Temple and Schur bounds for Ni₂Cr₂ as a butterfly

Sites 1, 2 are Ni²⁺ (s = 1); sites 3, 4 are Cr³⁺ (s = 3/2). H = Σ J Sᵢ·Sⱼ over 5 bonds (model values, cm⁻¹):
J = 16 on 1–3, 2–3, 2–4
J = 11 on 1–4
J = 8 on 1–2
Bound E(S), the lowest energy of total spin S, and find the ground state's spin.

Bounds are rounded outwards (lower ones down, upper ones up), and the terms of Schur's sum are rounded up. Errors and differences come from the printed numbers.

With S(…) summing spins, H is H₀ = 8 S₁·S₂ + 16 S(1,2)·S(3,4) plus V = −5 S₁·S₄. If S(1,2) and S(3,4) have spins a and b, H₀ has Kambe's levels ε = −4 a(a+1) − 8 b(b+1) + 8 S(S+1) − 16. Also −5 S₁·S₄ ≥ −5×1×(3/2) = −7.5.

By Weyl, a sector's nth level is at least its nth ε − 7.5; ρ is this bound for n = 2. Its first Kambe state has ⟨H⟩ = η ≥ E, where each bond of V adds J × projection factors × the dot product of the groups it joins. V's squared elements w to other states follow from 6j symbols, and only nonzero ones are listed. Temple gives E ≥ η − Σw/(ρ − η) if η < ρ. The Schur complement gives E ≥ L if L < ρ and Σ w/(ε − 7.5 − L) ≤ η − L.

S = 1, 7 multiplets: (a, b) = (2, 3) at ε = −120, (2, 2) at −72, (1, 2) at −56, (2, 1) at −40, …
  η = −120 − 5×(1/2)×(1/2)×(−8) = −110, and ρ = −79.5.
  To (2, 2) at −72: w = 5²×7/40 = 4.375
  To (1, 2) at −56: w = 5²×21/40 = 13.125
  Temple: E ≥ −110 − 17.5/30.5 ≥ −110.574.
  Schur: L = −110.422 works, as 4.375/30.922 + 13.125/46.922 ≤ 0.1415 + 0.2798 = 0.4213 ≤ 0.422.

S = 0, 3 multiplets: (a, b) = (2, 2) at ε = −88, (1, 1) at −40, (0, 0) at −16.
  η = −88 − 5×(1/2)×(1/2)×(−6) = −80.5, and ρ = −47.5.
  To (1, 1) at −40: w = 5²×1 = 25
  Temple: E ≥ −80.5 − 25/33 ≥ −81.258.
  Schur: L = −81.241 works, as 25/33.741 ≤ 0.741 ≤ 0.741.

S = 2, 8 multiplets: (a, b) = (2, 3) at ε = −88, (1, 3) at −72, (2, 2) at −40, (1, 2) at −24, …
  η = −88 − 5×(1/2)×(1/2)×(−6) = −80.5, and ρ = −79.5.
  To (1, 3) at −72: w = 5²×1/2 = 12.5
  To (2, 2) at −40: w = 5²×9/20 = 11.25
  To (1, 2) at −24: w = 5²×7/20 = 8.75
  Temple: E ≥ −80.5 − 32.5/1 ≥ −113.000, worse than Weyl's −95.5.
  Schur: L = −83.851 works, as 12.5/4.351 + 11.25/36.351 + 8.75/52.351 ≤ 2.873 + 0.3095 + 0.1672 = 3.3497 ≤ 3.351.

Diagonalization certifies −110.34080 ≤ E(1) ≤ −110.34079. Errors from that upper end, relative to η − E ≈ −110 + 110.34079 = 0.34079, with Schur and Ritz keeping the lowest Kambe states exactly:
  Weyl: ≥ −127.5 (5035%)
  Temple: ≥ −110.574 (68%)
  1 state: ≥ −110.422 (24%), ≤ −110 (100%)
  2 states: ≥ −110.396 (16%), ≤ −110.098 (71%)
  3 states: ≥ −110.34102 (0.067%), ≤ −110.3373 (1.0%)
  5 states: ≥ −110.34094 (0.044%), ≤ −110.3392 (0.47%)
  6 states: ≥ −110.34080 (<0.01%), ≤ −110.34079 (<0.01%)

For other spins Weyl gives E(3) ≥ −47.5 from (2, 3), E(4) ≥ 16.5 from (2, 3), E(5) ≥ 96.5 from (2, 3). So S = 1 is lowest, by between −83.851 + 110.34079 = 26.48979 and −80.5 + 110.3408 = 29.8408 cm⁻¹.